Weighted cluster bounds for the Hubbard model on the honeycomb lattice with second-neighbour bonds at n = 9/8

Spin-½ electrons move on an infinite two-dimensional lattice with sites A and B in each cell. Each cell's bonds, with the far end's cell offset in brackets, are of two types:
  α (first neighbours): A–B, B–A(1,0), B–A(0,1), with t = 1
  β (second neighbours): A–A(1,0), B–B(1,0), A–A(0,1), B–B(0,1), A–A(1,−1), B–B(1,−1), with t = −0.2
Each site has nine bonds.

  H = −Σ_bonds t T_ij + Σ_sites U d_i,

with T_ij = Σ_σ (c†_iσ c_jσ + h.c.), n_i = n_i↑ + n_i↓ and d_i = n_i↑ n_i↓. Here U = 4. There are n = 9/8 electrons per site, or 9/4 per cell, and e is the ground-state energy per site. How well do clusters of 2 to 8 sites, and stars, bound e from below?

Bounds are rounded outwards (lower ones down, upper ones up), and levels are rounded down unless marked “about”. Unless stated otherwise, gaps and percentages come from the printed numbers.

Single bonds. Sharing each site's terms equally among its bonds writes H − μ Σ n_i, with μ = 4.3, as a sum of two-site operators h.
  α, 3 per cell: h = −T_12 + (4/9)(d_1 + d_2) − (43/90)(n_1 + n_2). Its covalent and even ionic singlets form [[−43/45, −2], [−2, −23/45]]. With N = 0 to 4 electrons the lowest levels are 0, −133/90, −11/15 − (2/9)√82 ≥ −2.7457, −179/90 and −46/45.
  β, 6 per cell: h = 0.2 T_12 + (4/9)(d_1 + d_2) − (43/90)(n_1 + n_2). Its covalent and even ionic singlets form [[−43/45, 0.4], [0.4, −23/45]]. The levels are 0, −61/90, −11/15 − (2/45)√106 ≥ −1.1910, −107/90 and −46/45.
A cell has ⟨Σ n_i⟩ = 2.25, so e ≥ [3 × (−2.7457) + 6 × (−1.191) + 4.3 × 2.25]/2 ≥ −2.8541.

Stars. Give each site its own terms, with μ = 2.8, and half of each of its bonds. Its neighbours then enter through a single orbital 2, with hopping ½√(Σt²).
  Σt² = 3 × 1² + 6 × 0.2², so h = −0.9 T_12 + 4 d_1 − 2.8 n_1, with lowest levels 0, −1.4 − 0.1√277 ≥ −3.0644, −3.9140, −2.2 − 0.3√13 ≥ −3.2817 and −1.6 for N = 0 to 4.
So e ≥ [2 × (−3.9140) + 2.8 × 2.25]/2 = −0.7640.

Upper bounds come from trial states. Uncorrelated sites, filled at random so as to minimize just the on-site terms, have energy 0.5. A Hartree–Fock state (local spins up to 0.20, hardly any net spin) gives e ≤ −0.3218. Separate strips holding 13/18 of the bonds, in matrix-product states of bond dimension 120, give e ≤ −0.3762. A gap is the distance from a lower bound to −0.3762, relative to the energy 0.5 + 0.3762 = 0.8762 gained over the uncorrelated sites.

Anderson's clusters. Averaging a ground state over the lattice's symmetries keeps its energy and gives equivalent terms equal means. All sites are equivalent. So if a cluster operator h has the same total coefficient, for each type of term, as one cell of H − μ Σ n_i, then 2e − 2.25μ = ⟨h⟩, which is at least the lowest level λ of h over all sectors of particle number and Sᶻ. Each bound has its own best μ, and a cluster's means refer to a mixture of the lowest states of h with the right density. The table gives the lower bound on e when each total is shared equally, and when the shares are optimized. Sites are named by position, so B10 is site B of cell (1,0).
row | sites | shape | bonds | largest sector | equal weights | optimized | gap | seconds
(a) | A00 B00 A01 | triangle | 2α 1β | 9 | −1.3397 | −1.3137 | 107% | <0.1
(b) | A00 B00 A01 A10 | complete graph | 3α 3β | 36 | −0.9026 | −0.8345 | 52% | 0.1
(c) | A01 B01 A10 B10 A11 | four triangles | 4α 4β | 100 | −1.0424 | −0.9151 | 62% | 0.3
(d) | A00 B00 A01 B01 A10 | five triangles | 4α 4β | 100 | −1.0053 | −0.8012 | 49% | 0.4
(e) | B00 A01 B01 A10 B10 A11 | eight triangles | 6α 6β | 400 | −0.8070 | −0.8070 | 49% | 0.2
(f) | A01 B01 A02 B10 A11 B11 | eight triangles | 5α 6β | 400 | −0.8734 | −0.7146 | 39% | 0.5
(g) | A00 B00 A01 B01 A10 B10 A11 | eleven triangles | 7α 8β | 1225 | −0.8705 | −0.7451 | 42% | 2
(h) | A01 B01 A02 B02 B10 A11 B11 | ten triangles | 6α 8β | 1225 | −0.9252 | −0.7124 | 38% | 7
(i) | A01 B01 A02 B02 B10 A11 B11 A12 | 14 triangles | 8α 10β | 4900 | −0.8397 | −0.7042 | 37% | 14
(j) | A01 B01 A02 A10 B10 A11 B11 A20 | 13 triangles | 7α 10β | 4900 | −0.8612 | −0.6906 | 36% | 12
With equal weights (c), (d), (g), (h), (i) and (j) each lose to some smaller cluster. Optimized, (d) with 5 sites beats every equal-weight row. At equal size, optimized (f) beats (e), (h) beats (g) and (j) beats (i) despite having fewer bonds.

Number the sites as listed, from 1. Row (a) has bonds α 12 23, β 13. Its optimized weights, at μ = 0.67, round to
  h = −3(T_12 + T_23)/2 + 1.2 T_13 + 3.22(d_1 + d_3)/2 + 4.78 d_2 − 0.03(n_1 + n_3)/2 − 1.31 n_2.
With 0, 1, 2, … electrons the lowest levels are about 0.00, −2.52, −3.74, −4.135, −4.135, 0.04, 5.32. The proved minimum gives e ≥ [−4.1350 + 0.67 × 2.25]/2 ≥ −1.3138. A separate certificate, not shown, has less rounded coefficients, and its own minimum over all particle numbers gives −1.3137.

Row (d) has bonds α 12 23 25 34, β 13 15 24 35. Its optimized weights, at μ = 2.11, round to
  h = −1.93(T_12 + T_25)/2 − 0.92 T_23 − 0.15 T_34 + 0.67(T_13 + T_35)/2 + 0.1 T_15 + 0.43 T_24 + 0.99(d_1 + d_5)/2 + 5.61 d_2 + 1.3 d_3 + 0.1 d_4 − 0.53(n_1 + n_5)/2 − 3.21 n_2 − 0.41 n_3 − 0.07 n_4.
The levels are about 0.00, −3.91, −5.28, −6.01, −6.29, −6.351, −6.352, −6.29, −6.21, −3.98, −0.44. The proved minimum gives e ≥ [−6.3518 + 2.11 × 2.25]/2 ≥ −0.8022. A separate certificate with less rounded coefficients gives −0.8012.

Row (f) has bonds α 12 23 25 45 56, β 13 15 24 26 35 46. Its optimized weights, at μ = 2.35, round to
  h = −2.15(T_12 + T_23 + T_45 + T_56)/4 − 0.85 T_25 − 0.05(T_13 + T_46)/2 + 1.25(T_15 + T_24 + T_26 + T_35)/4 + 1.04(d_1 + d_3 + d_4 + d_6)/4 + 6.96(d_2 + d_5)/2 − 0.85(n_1 + n_3 + n_4 + n_6)/4 − 3.85(n_2 + n_5)/2.
The levels are about 0.00, −2.81, −4.82, −5.69, −6.44, −6.58, −6.718, −6.718, −6.714, −6.60, −6.45, −4.31, −1.40. The proved minimum gives e ≥ [−6.7180 + 2.35 × 2.25]/2 ≥ −0.7153. A separate certificate with less rounded coefficients gives −0.7146.

Row (h) has bonds α 12 23 26 34 56 67, β 13 16 24 25 27 36 47 57. In its certificate, at μ = 2.34, h is the sum over rows of the coefficient times the average of the operators.
operators | equal share | mean at equal shares (uncertified) | optimized coefficient, rounded
T_ij on α bonds, total −3:
  T_12 | 1/6 | 1.39 | −0.55
  T_23 | 1/6 | 0.86 | −0.56
  T_26 | 1/6 | 0.78 | −0.85
  T_34 | 1/6 | 1.52 | −0.03
  T_56 | 1/6 | 1.26 | −0.5
  T_67 | 1/6 | 1.04 | −0.51
T_ij on β bonds, total 1.2:
  T_13 | 1/8 | −0.18 | −0.03
  T_16 | 1/8 | −0.29 | 0.29
  T_24 | 1/8 | −0.11 | 0.02
  T_25 | 1/8 | −0.20 | 0.31
  T_27 | 1/8 | 0.13 | 0.31
  T_36 | 1/8 | 0.01 | 0.31
  T_47 | 1/8 | −0.50 | 0.01
  T_57 | 1/8 | −0.86 | −0.02
d_i, total 8:
  d_1 | 1/7 | 0.15 | 0.28
  d_2 | 1/7 | 0.25 | 3.49
  d_3 | 1/7 | 0.20 | 0.41
  d_4 | 1/7 | 0.14 | 0.03
  d_5 | 1/7 | 0.33 | 0.29
  d_6 | 1/7 | 0.31 | 3.27
  d_7 | 1/7 | 0.25 | 0.23
n_i, total −4.68:
  n_1 | 1/7 | 1.03 | −0.23
  n_2 | 1/7 | 1.13 | −1.95
  n_3 | 1/7 | 1.07 | −0.3
  n_4 | 1/7 | 1.00 | −0.02
  n_5 | 1/7 | 1.27 | −0.21
  n_6 | 1/7 | 1.20 | −1.78
  n_7 | 1/7 | 1.18 | −0.19
The levels are about 0.00, −2.77, −4.71, −5.61, −6.35, −6.52, −6.655, −6.689, −6.691, −6.675, −6.64, −6.51, −6.34, −4.22, −1.36. The proved minimum gives e ≥ [−6.6909 + 2.34 × 2.25]/2 ≥ −0.7130. A separate certificate with less rounded coefficients gives −0.7124. Equal weights let ⟨T_27⟩ exceed ⟨T_57⟩ by 0.99, and the optimum brings both to about −0.18.

Reweighting (h) gains 0.2128, or 39% of its gap at equal weights. By the unrounded bounds of separate runs, reweighting only T_ij gives 44% of that gain, only d_i gives 12% and only n_i gives 10%. Reweighting all but T_ij gives 20%, all but d_i gives 51% and all but n_i gives 70%.

The gap 0.3362 of (h) splits among the terms of H by the difference of their uncertified means:
term | coefficient per site | mean in the bound | in the best trial state | part of the gap
T_ij on α bonds | −1.5 | 0.9935 | 0.7892 | 0.306
T_ij on β bonds | 0.6 | −0.1773 | −0.0909 | 0.052
d_i | 4 | 0.2211 | 0.2155 | −0.022

Result: −0.6906 ≤ e ≤ −0.3762, a gap of 36%. The lower bound comes from row (j), by a separate certificate that is not shown. The best mean-field energy found, −0.3218, is too high by 0.0544 to 0.3688.